Ground state of 15 particles with the Yukawa repulsion exp(−2r)/r on a prolate spheroid

15 identical classical particles lie on the spheroid ρ² + (z/3)² = 1 (ρ is the distance from the z axis). Each of the 105 pairs adds v = exp(−2r)/r, with r the straight-line distance. Enclose the lowest energy E₀ over all configurations.

Bounds are rounded outwards (lower ones down, upper ones up). Gaps come from the printed bounds.

The tangent in r² at r = 4.39 gives v ≥ 0.00020632 − 8.8882×10⁻⁶r² (rounded outwards). All points lie in a ball of squared radius 9, so Σ_pairs r² ≤ 2025, and E₀ ≥ 0.003. A regular 15-gon at ρ = 1 has the distances 0.416, 0.813, 1.176, 1.486, 1.732, 1.902, 1.989. Unrounded, they give v = 1.05, 0.242, 0.0810, 0.0344, 0.0181, 0.0117, 0.00941, so E₀ ≤ 21.7.

The best of 600 numerical descents (point group C2), with its particles grouped by place on the meridian, and with distances and energies from the unrounded positions:
particles | ρ | z | azimuths φ (°) | nearest r | Σv within
1 | 0.084 | 2.989 | 208 | 1.256 | 0
3 | 0.74 to 0.84 | 1.63 to 2.03 | 0 118 232 | 1.26 to 1.38 | 0.1352332
3 | 0.96 to 0.98 | 0.54 to 0.83 | 54 157 318 | 1.35 to 1.44 | 0.0785792
1 | 1 | 0 | 252 | 1.352 | 0
3 | 0.96 to 0.98 | −0.83 to −0.54 | 90 186 346 | 1.35 to 1.44 | 0.0785792
3 | 0.74 to 0.84 | −2.03 to −1.63 | 25 143 271 | 1.26 to 1.38 | 0.1352332
1 | 0.084 | −2.989 | 296 | 1.256 | 0
Pairs between rows add 1.1871864. The total, verified and rounded up, gives E₀ ≤ 1.61482.

Let K(x, x′) = Σ_m K_m(s, s′) cos m(φ − φ′), s being the place on the meridian. If each K_m is a positive semidefinite form in a few functions of s, then Σ_ij K, with i = j included, is a sum of squares. Subtracting it and sharing the one-body terms among the pairs gives E₀ ≥ 105 min [v − 2K(x, x′) + W(x) + W(x′)] with W = −K(x, x)/14. With functions adapted to the trial configuration above, a semidefinite program picks K at sampled positions, and the minimum is then bounded rigorously on small cells that cover all positions. Its dual, the relaxed optimum, is a pair distribution that no configuration need have. The table gives its (uncertified) particle count and mean z in zones cut midway between the rows above. Gaps are relative to 15a|v′(a)| = 2.76, with a = 1.35 the median nearest distance.
functions for m = 0, 1, … | relaxed optimum | lower bound | gap | seconds
5 2 | 1.32 at 2.87, 2.74 at 1.93, 0.93 at 0.6, 5.49 at −0.04, 0.54 at −0.83, 2.7 at −1.97, 1.28 at −2.87 | 0.804 | 29% | 6.7
7 4 2 | 1.38 at 2.86, 2.59 at 1.53, 1.9 at 1.09, 3.26 at ≈0, 1.85 at −1.06, 2.63 at −1.53, 1.39 at −2.85 | 1.293 | 12% | 7.3
9 7 5 2 | 1.05 at 2.97, 2.87 at 1.8, 2.54 at 0.75, 2.14 at −0.01, 2.47 at −0.76, 2.89 at −1.8, 1.04 at −2.97 | 1.5578 | 2.1% | 7.7
13 10 9 6 4 1 | 1 at 3, 2.97 at 1.85, 3.5 at 0.61, 0.06 at −0.04, 3.5 at −0.62, 2.97 at −1.85, 1 at −3 | 1.5886 | 0.95% | 13
13 12 12 12 10 8 5 3 | 0.99 at 3, 2.96 at 1.85, 3.37 at 0.63, 0.35 at ≈0, 3.37 at −0.63, 2.97 at −1.85, 0.99 at −3 | 1.59214 | 0.82% | 25

Of the best kernel's gap of 0.02268 (with shares from unrounded values), 28% is the trial's Σ_ij K, led by m = 1 (11%) and m = 2 (11%). Passing from sampled positions to whole cells loses 26%, and the rest is pairs above the minimum.

The number n of particles with |z| < 3 cos(15π/32) ≈ 0.294 is 1 in the trial and 0.38 in the best kernel's relaxed optimum. Adding up the table's zones by their means would give 0.35, but the cut runs through a zone. Once n is fixed, pairs with two, one or no particles there can have separate minima. For n = 1 a new kernel gives 14 × 0.01520501 + 91 × 0.01515894 ≥ 1.59233. One more kernel is made for n = 0 and one for n = 2 to 15 together (46 s in all), and each n takes the best bound from any kernel, the earlier ones included:
n | E, at least
0 | 1.59241
1 | 1.59233
2 | 1.59366
3 | 1.59645
4 | 1.59920
5 | 1.60190
6 | 1.60457
7 | 1.60720
8 | 1.60978
9 | 1.61232
10 to 15 | 1.61483
Bounds above 1.61482 rule out all but n = 0 to 9 for a ground state. In all, 1.59233 ≤ E₀ ≤ 1.61482, a gap of 0.81% against the tangent's 58%.